A ring of 14 squares around 1/6 of a flux quantum

· A B · ·
C D E F ·
G H ○ I ·
J K L M N

A flux f = 1/6 threads the hole ○, and the lettered unit squares are field-free, with Neumann walls. Bound the lowest eigenvalue λ₁ of the continuum magnetic Laplacian.

Bounds, including those on the difference between two levels, are rounded outwards (lower ones down, upper ones up). Gaps and that difference come from the printed bounds.

For an upper bound, let ψ have constant modulus, and let its phase change only across the strips from the hole to the outside: I and L of length 1; BE and GH of length 2. They add like resistors, to Σ1/length = 3, so λ₁ ≤ (π/3)²/(14×3) ≤ 0.0262.

From below, split ψ into its means on the squares and a remainder, which costs at least π². That gives 1/λ₁ ≤ 1/a + 1/π², where a is the lowest level of the squares' graph Laplacian, with the phase π/3 on KL. Less 0.0109, that matrix has these Gaussian pivots:

square | neighbours | diagonal | pivot
A | B D | 1.9891 | 1.989
B | A E | 1.9891 | 1.486
C | D G | 1.9891 | 1.989
D | A C E H | 3.9891 | 2.814
E | B D F | 2.9891 | 1.680
F | E I | 1.9891 | 1.394
G | C H J | 2.9891 | 2.348
H | D G K | 2.9891 | 1.749
I | F M | 1.9891 | 1.229
J | G K | 1.9891 | 1.382
K | H J L | 2.9891 | 1.128
L | K M | 1.9891 | 1.103
M | I L N | 2.9891 | 1.012
N | M | 0.9891 | 0.00051

All 14 are positive, so a > 0.0109 and λ₁ ≥ 0.0108. On Crouzeix–Raviart triangles of diameter h:

h | edges | Liu's bound | linear Ritz | gap/Ritz | time
1 | 95 | 0.0122 | 0.0163 | 25% | 30 ms
1/2 | 358 | 0.0132 | 0.0149 | 11% | 30 ms
1/4 | 1388 | 0.01370 | 0.01435 | 4.5% | 70 ms
1/8 | 5464 | 0.01388 | 0.01415 | 1.9% | 0.3 s

Given Liu's bound on a higher level, Lehmann–Goerisch with quartic elements encloses two.

f | graph bound | given | λ₁ | λ₂ | strips' bound
1/12 | 0.00274 | λ₃ ≥ 0.555 | 0.003534 to 0.003535 | 0.3519 to 0.3520 | π²/1512 ≤ 0.00653
1/6 | 0.0108 | λ₃ ≥ 0.587 | 0.01401 to 0.01402 | 0.3148 to 0.3150 | π²/378 ≤ 0.0262
1/4 | 0.0241 | λ₃ ≥ 0.621 | 0.03102 to 0.03103 | 0.2704 to 0.2705 | π²/168 ≤ 0.0588
1/3 | 0.0415 | λ₃ ≥ 0.65 | 0.05355 to 0.05356 | 0.2258 to 0.2259 | 2π²/189 ≤ 0.105
5/12 | 0.0606 | λ₃ ≥ 0.67 | 0.07854 to 0.07856 | 0.1868 to 0.1869 | 25π²/1512 ≤ 0.164
1/2 | 0.0713 | λ₃ ≥ 0.676 | 0.09313 to 0.09314 | 0.1674 to 0.1675 | π²/42 ≤ 0.235

At f = 1/2 they avoid crossing by 0.0742 to 0.0744, and the lower quartic state has these probabilities, in percent and uncertified:

   · 11.4 10.0    ·    ·
12.3 11.0  7.8  3.8    ·
11.6  9.9    ○  0.7    ·
10.6  7.8  2.7  0.3  0.1